Binary alloy on the hcp lattice, with V₁, V₁′, V₂, W₁ and W₂

The infinite hcp lattice consists of the integer points (x, y, z) with x − y ≡ 0 mod 3 for even z and x − y ≡ 1 mod 3 for odd z, with metric R² = x² + xy + y² + 2z². Each site has an occupation n = 0 or 1, and H = Σ V nᵢnⱼ + Σ W nᵢnⱼnₖ, counting each pair once, with couplings labelled by symmetry class. A solute atom has n = 1, and a host atom n = 0. W₁ acts on every image of the equilateral triangle (0,0,0), (1,1,0), (−1,2,0) (1 per site). W₂ acts on every image of the equilateral triangle (0,0,0), (1,1,0), (1,0,1) (6 per site).

class | R² | example | pairs per site
1 | 3 | (0,0,0) to (1,1,0), Δz = 0 | 3
1′ | 3 | (0,0,0) to (1,0,1), Δz = ±1 | 3
2 | 6 | (0,0,0) to (0,2,1) | 3

Bound the least energy per site E₀ at each concentration θ from 0 to 1, for (V₁, V₁′, V₂, W₁, W₂) = (8, 7, 3, −4, −3), (3, 1, 1, −1, 1), (20, −7, 11, −9, 8), (5, 2, 1, −2, 1) and (5, −2, 3, −1, 1).

With spatial averages θ = ⟨n⟩, P = ⟨nᵢnⱼ⟩ and T = ⟨nᵢnⱼnₖ⟩, the energy per site is E = 3V₁P₁ + 3V₁′P₁′ + 3V₂P₂ + W₁T₁ + 6W₂T₂. An inequality that holds in every state of a small cluster can be averaged over all the cluster's symmetry images. That makes it a linear constraint on these moments in any configuration, periodic or not. Below, a, b, c, … are the values on a cluster's sites, in order, and brackets give the classes of their pairs. Coexisting domains of two structures attain the chord between their points (θ, E). Kanamori's method proves a chord to be E₀ by writing E minus the chord as a sum of nonnegative terms.

For (8, 7, 3, −4, −3), E = 24P₁ + 21P₁′ + 9P₂ − 4T₁ − 18T₂. A search of periodic cells suggests these structures, with moments (θ, P₁, P₁′, P₂, T₁, T₂):
I: the pure host; (0, 0, 0, 0, 0, 0); E = 0
II: solute atoms only where 2x + 3z ≡ 0 mod 6 (6-site cell, space group P-62m); (1/6, 0, 0, 0, 0, 0); E = 0
III: solute atoms only where y + 2z ≡ 0 mod 4 (8-site cell, space group Pmmn); (1/4, 0, 0, 1/6, 0, 0); E = 3/2
IV: solute atoms only where x + y ≡ 0 mod 3 (6-site cell, space group Cmcm); (1/3, 0, 1/9, 1/9, 0, 0); E = 10/3
V: solute atoms only where x + y + z ≡ 0 mod 2 (4-site cell, space group Pmmn); (1/2, 1/6, 1/3, 0, 0, 1/6); E = 8
VI: the pure solute; (1, 1, 1, 1, 1, 1); E = 32

On the equilateral triangle a (0,0,0), b (1,1,0), c (1,0,1) [ac, bc in class 1′; abc in T₂], ⟨ac(1−b) + bc(1−a)⟩ = 2P₁′ − 2T₂, so L₁ = P₁′ − T₂ ≥ 0.
On the equilateral triangle a (0,0,0), b (1,1,0), c (−1,2,0) [all pairs in class 1; abc in T₁], ⟨ab(1−c) + ac(1−b) + bc(1−a)⟩ = 3P₁ − 3T₁, so L₂ = P₁ − T₁ ≥ 0.
Chord I–II is exact, as E = 18L₁ + 4L₂ + 20P₁ + 3P₁′ + 9P₂ ≥ 0.
On the regular octahedron a (0,0,0), b (1,1,0), c (−1,2,0), d (1,0,1), e (−1,1,1), f (0,2,1), add these lines, whose means follow the arrows:
  −(a + b + c + d + e + f) → −6θ
  ab + ac + bc + de + df + ef → 6P₁
  ad + ae + bd + bf + ce + cf → 6P₁′
  af + be + cd → 3P₂
  −(abc + def) → −2T₁
  −(abd + ace + ade + bcf + bdf + cef) → −6T₂
Over 2⁶ states the least sum is −1, so L₃ = 1 − 6θ + 6P₁ + 6P₁′ + 3P₂ − 2T₁ − 6T₂ ≥ 0.
Chord II–III is exact, as E − (18θ − 3) = 3L₃ + 6P₁ + 3P₁′ + 2T₁ ≥ 0.
On the regular tetrahedron a (2,−1,0), b (0,0,0), c (1,1,0), d (1,0,1) [ab, ac, bc in class 1; ad, bd, cd in 1′; abd, acd, bcd in T₂], L₄ = ⟨abc(1−d) + (1−a)(1−b)(1−c)(1−d)⟩ = 1 − 4θ + 3P₁ + 3P₁′ − 3T₂ ≥ 0.
Chord III–IV is exact, as E − (22θ − 4) = 3L₃ + L₄ + 3P₁ + 2T₁ + 3T₂ ≥ 0.
On the tetrahedron a (0,0,0), b (1,1,0), c (−1,2,0), d (1,0,1) [ab, ac, bc in 1; ad, bd in 1′; cd in 2; abc in T₁; abd in T₂], L₅ = ⟨acd + bcd(1−a) + (1−a)(1−b)(1−c)(1−d)⟩ = 1 − 4θ + 3P₁ + 2P₁′ + P₂ − T₁ − T₂ ≥ 0.
Chord IV–V is exact, as E − (28θ − 6) = 2L₃ + L₄ + 3L₅ + 3T₁ ≥ 0.
On (0,0,0), (0,2,1) [in class 2], L₆ = ⟨(1−a)(1−b)⟩ = 1 − 2θ + P₂ ≥ 0.
On the sites of L₂, L₇ = ⟨(1−a)(1−b)(1−c)⟩ = 1 − 3θ + 3P₁ − T₁ ≥ 0.
On a (0,0,0), b (1,1,0), c (−1,2,0), d (1,0,1), e (0,2,1), add:
  −b − 2(a + c + d + e) → −9θ
  ab + ac + bc + de → 4P₁
  ad + bd + be + ce → 4P₁′
  ae + cd → 2P₂
  −abc → −T₁
  −(abd + bce + bde) → −3T₂
Over 2⁵ states the least sum is −3, so L₈ = 3 − 9θ + 4P₁ + 4P₁′ + 2P₂ − T₁ − 3T₂ ≥ 0.
Chord V–VI is exact, as E − (48θ − 16) = 3L₄ + 3L₆ + L₇ + 3L₈ ≥ 0.

The formation energies E − 32θ are −16/3 (II), −13/2 (III), −22/3 (IV) and −8 (V). A linear program at fixed θ also bounds E₀, starting from the range that the one-site moment leaves each term alone (Fréchet's inequalities). The table gives its bound at the θ of II, III, IV and V as larger clusters are admitted, and the worst gap there, relative to the 11/4 by which V beats a random arrangement with the same θ, which has E = 43/4.

θ | 1/6 | 1/4 | 1/3 | 1/2 | gap
each term alone (Fréchet) | −11/3 | −11/2 | −22/3 | −11 | 691%
plus L on ≤ 3 sites | 0 | 0 | 0 | 4 | 145%
plus L on ≤ 4 sites | 0 | 0 | 23/9 | 23/3 | 55%
plus L on ≤ 5 sites | 0 | 0 | 23/9 | 8 | 55%
plus L on ≤ 6 sites | 0 | 3/2 | 10/3 | 8 | 0

For (3, 1, 1, −1, 1), E = 9P₁ + 3P₁′ + 3P₂ − T₁ + 6T₂. The candidates are:
I: θ = 0, E = 0
II: θ = 1/6, E = 0
VII: solute atoms only at (0,0,0), (2,1,1), with periods (0,0,2), (2,2,0), (−2,4,0) (8-site cell, space group Cmcm); (1/4, 0, 1/12, 0, 0, 0); E = 1/4
IV: θ = 1/3, E = 2/3
VIII: solute atoms only where y + 2z ≡ 0, 1 mod 4 (8-site cell, space group Pnma); (1/2, 1/6, 1/6, 1/3, 0, 0); E = 3
IX: host atoms only where x − y ≡ 0, 4 mod 9 (6-site cell, space group Cmcm); (2/3, 4/9, 1/3, 4/9, 1/3, 1/9); E = 20/3
X: host atoms only where y + 2z ≡ 0 mod 4 (8-site cell, space group Pmmn); (3/4, 1/2, 1/2, 2/3, 1/4, 1/4); E = 37/4
XI: host atoms only where 2x + 3z ≡ 0 mod 6 (6-site cell, space group P-62m); (5/6, 2/3, 2/3, 2/3, 1/2, 1/2); E = 25/2
VI: θ = 1, E = 20

Chord I–II is exact, as E = L₂ + 8P₁ + 3P₁′ + 3P₂ + 6T₂ ≥ 0.
Chord II–VII is exact, as E − (3θ − 1/2) = (1/2)L₃ + 6P₁ + (3/2)P₂ + 9T₂ ≥ 0.
On the regular tetrahedron a (2,−1,0), b (0,0,0), c (1,1,0), d (1,0,1) [ad, bd, cd in class 1′; abd, acd, bcd in T₂], L₉ = ⟨abcd + d(1−a)(1−b)(1−c)⟩ = θ − 3P₁′ + 3T₂ ≥ 0.
Chord VII–IV is exact, as E − (5θ − 1) = L₃ + L₉ + 3P₁ + T₁ + 9T₂ ≥ 0.
On the regular octahedron a (0,0,0), b (1,1,0), c (−1,2,0), d (1,0,1), e (−1,1,1), f (0,2,1) [ab, ac, bc, de, df, ef in 1; ad, ae, bd, bf, ce, cf in 1′; af, be, cd in 2], the integer N = a+b+c+d+e+f has ⟨N⟩ = 6θ and ⟨N²⟩ = 6θ + 12P₁ + 12P₁′ + 6P₂, so (N−2)(N−3) ≥ 0 gives L₁₀ = 1 − 4θ + 2P₁ + 2P₁′ + P₂ ≥ 0.
Chord IV–VIII is exact, as E − (14θ − 4) = L₇ + L₉ + 3L₁₀ + 3T₂ ≥ 0.
On (0,0,0), (1,1,0), (1,0,1) [ab in 1; ac, bc in 1′; abc in T₂], L₁₁ = ⟨(1−a)(1−b)(1−c)⟩ = 1 − 3θ + P₁ + 2P₁′ − T₂ ≥ 0.
On the sites of L₁₀, N = a+b+c+d+e+f has ⟨N⟩ = 6θ and ⟨N²⟩ = 6θ + 12P₁ + 12P₁′ + 6P₂, so (N−3)(N−4) ≥ 0 gives L₁₂ = 2 − 6θ + 2P₁ + 2P₁′ + P₂ ≥ 0.
On the sites of L₃, add:
  −(a + b + c + d + e + f) → −6θ
  ab + ac + bc + de + df + ef → 6P₁
  −2(abc + def) → −4T₁
  abd + ace + ade + bcf + bdf + cef → 6T₂
Over 2⁶ states the least sum is −2, so L₁₃ = 1 − 3θ + 3P₁ − 2T₁ + 3T₂ ≥ 0.
Chord VIII–IX is exact, as E − (22θ − 8) = 2L₉ + (3/2)L₁₁ + 3L₁₂ + (1/2)L₁₃ ≥ 0.
On the sites of L₁₁, ⟨a(1−b)(1−c) + b(1−a)(1−c)⟩ = 2θ − 2P₁ − 2P₁′ + 2T₂, so L₁₄ = θ − P₁ − P₁′ + T₂ ≥ 0.
On the sites of L₁₀, N = a+b+c+d+e+f has ⟨N⟩ = 6θ and ⟨N²⟩ = 6θ + 12P₁ + 12P₁′ + 6P₂, so (N−4)(N−5) ≥ 0 gives L₁₅ = 10 − 24θ + 6P₁ + 6P₁′ + 3P₂ ≥ 0.
Chord IX–X is exact, as E − (31θ − 14) = L₇ + 2L₉ + 3L₁₁ + 3L₁₄ + L₁₅ ≥ 0.
On (0,0,0), (1,1,0) [in class 1], L₁₆ = ⟨(1−a)(1−b)⟩ = 1 − 2θ + P₁ ≥ 0.
Chord X–XI is exact, as E − (39θ − 20) = L₇ + 3L₁₁ + 9L₁₄ + L₁₅ + 6L₁₆ ≥ 0.
Chord XI–VI is exact, as E − (45θ − 25) = 3L₆ + L₇ + 9L₁₁ + 15L₁₄ + 12L₁₆ ≥ 0.
The formation energies E − 20θ are −10/3 (II), −19/4 (VII), −6 (IV), −7 (VIII), −20/3 (IX), −23/4 (X) and −25/6 (XI). At θ = 2/3 the linear program's bound, with Fréchet's inequalities always kept, drops from 20/3 to 6 without L₉. No other single L matters there.

For (20, −7, 11, −9, 8), E = 60P₁ − 21P₁′ + 33P₂ − 9T₁ + 48T₂. The candidates are:
I: θ = 0, E = 0
VII: θ = 1/4, E = −7/4
XII: solute atoms only where x + y + 3z ≡ 0, 2 mod 6 (12-site cell, space group Pmmn); (1/3, 1/18, 1/9, 0, 0, 0); E = 1
V: θ = 1/2, E = 11
XIII: host atoms only where x ≡ 0 mod 3 (6-site cell, space group Cmcm); (2/3, 1/3, 4/9, 4/9, 0, 2/9); E = 36
X: θ = 3/4, E = 205/4
XI: θ = 5/6, E = 135/2
VI: θ = 1, E = 111

Chord I–VII is exact, as E + 7θ = 9L₂ + 7L₉ + 51P₁ + 33P₂ + 27T₂ ≥ 0.
Chord VII–XII is exact, as E − (33θ − 10) = 10L₃ + 27L₉ + 3P₂ + 11T₁ + 27T₂ ≥ 0.
Chord XII–V is exact, as E − (60θ − 19) = (11/2)L₃ + 27L₉ + (27/2)L₁₀ + 3P₂ + 2T₁ ≥ 0.
On the sites of L₃, add:
  −(ab + ac + bc + de + df + ef) → −6P₁
  −(ad + ae + bd + bf + ce + cf) → −6P₁′
  af + be + cd → 3P₂
  abc + def → 2T₁
  abd + ace + ade + bcf + bdf + cef → 6T₂
Over 2⁶ states the least sum is −2, so L₁₇ = 2 − 6P₁ − 6P₁′ + 3P₂ + 2T₁ + 6T₂ ≥ 0.
Chord V–XIII is exact, as E − (150θ − 64) = 24L₇ + 3L₉ + (27/2)L₁₂ + (13/2)L₁₇ + 2T₁ ≥ 0.
Chord XIII–X is exact, as E − (183θ − 86) = 31L₇ + 3L₉ + 27L₁₁ + 6L₁₆ + 11L₁₇ ≥ 0.
Chord X–XI is exact, as E − (195θ − 95) = 31L₇ + 27L₁₁ + 9L₁₄ + 15L₁₆ + 11L₁₇ ≥ 0.
Chord XI–VI is exact, as E − (261θ − 150) = 33L₆ + 9L₇ + 27L₁₁ + 75L₁₄ + 81L₁₆ ≥ 0.
The formation energies E − 111θ are −59/2 (VII), −36 (XII), −89/2 (V), −38 (XIII), −32 (X) and −25 (XI). At θ = 1/2 the linear program's bound drops from 11 to 41/4 without L₉. No other single L matters there.

For (5, 2, 1, −2, 1), E = 15P₁ + 6P₁′ + 3P₂ − 2T₁ + 6T₂. The candidates are:
I: θ = 0, E = 0
II: θ = 1/6, E = 0
IV: θ = 1/3, E = 1
VIII: θ = 1/2, E = 9/2
IX: θ = 2/3, E = 10
X: θ = 3/4, E = 27/2
XI: θ = 5/6, E = 18
VI: θ = 1, E = 28

Chord I–II is exact, as E = 2L₂ + 13P₁ + 6P₁′ + 3P₂ + 6T₂ ≥ 0.
Chord II–IV is exact, as E − (6θ − 1) = L₃ + 9P₁ + 12T₂ ≥ 0.
Chord IV–VIII is exact, as E − (21θ − 6) = 3L₇ + 3L₁₀ + T₁ + 6T₂ ≥ 0.
Chord VIII–IX is exact, as E − (33θ − 12) = L₇ + 3L₉ + (9/2)L₁₁ + 3L₁₂ + (1/2)L₁₃ ≥ 0.
Chord IX–X is exact, as E − (42θ − 18) = 4L₇ + 3L₉ + 12L₁₁ + 3L₁₄ + L₁₇ ≥ 0.
Chord X–XI is exact, as E − (54θ − 27) = 4L₇ + 12L₁₁ + 12L₁₄ + 9L₁₆ + L₁₇ ≥ 0.
Chord XI–VI is exact, as E − (60θ − 32) = 3L₆ + 2L₇ + 12L₁₁ + 18L₁₄ + 15L₁₆ ≥ 0.
The formation energies E − 28θ are −14/3 (II), −25/3 (IV), −19/2 (VIII), −26/3 (IX), −15/2 (X) and −16/3 (XI).

For (5, −2, 3, −1, 1), E = 15P₁ − 6P₁′ + 9P₂ − T₁ + 6T₂. The candidates are:
I: θ = 0, E = 0
VII: θ = 1/4, E = −1/2
V: θ = 1/2, E = 3/2
XIV: host atoms only at (0,0,0), (2,1,1), with periods (0,0,2), (2,2,0), (−2,4,0) (8-site cell, space group Cmcm); (3/4, 1/2, 7/12, 1/2, 1/4, 5/12); E = 43/4
XI: θ = 5/6, E = 29/2
VI: θ = 1, E = 23

Chord I–VII is exact, as E + 2θ = L₂ + 2L₉ + 14P₁ + 9P₂ ≥ 0.
Chord VII–V is exact, as E − (8θ − 5/2) = (5/2)L₃ + 7L₉ + (3/2)P₂ + 4T₁ ≥ 0.
Chord V–XIV is exact, as E − (37θ − 17) = 4L₄ + 7L₇ + 3L₁₇ ≥ 0.
Chord XIV–XI is exact, as E − (45θ − 23) = 6L₆ + 3L₇ + 12L₁₆ + L₁₇ ≥ 0.
Chord XI–VI is exact, as E − (51θ − 28) = 9L₆ + L₇ + 6L₁₄ + 18L₁₆ ≥ 0.
The formation energies E − 23θ are −25/4 (VII), −10 (V), −13/2 (XIV) and −14/3 (XI).

The searches whose results were kept took 0.6 s, with candidate clusters and inequalities already listed.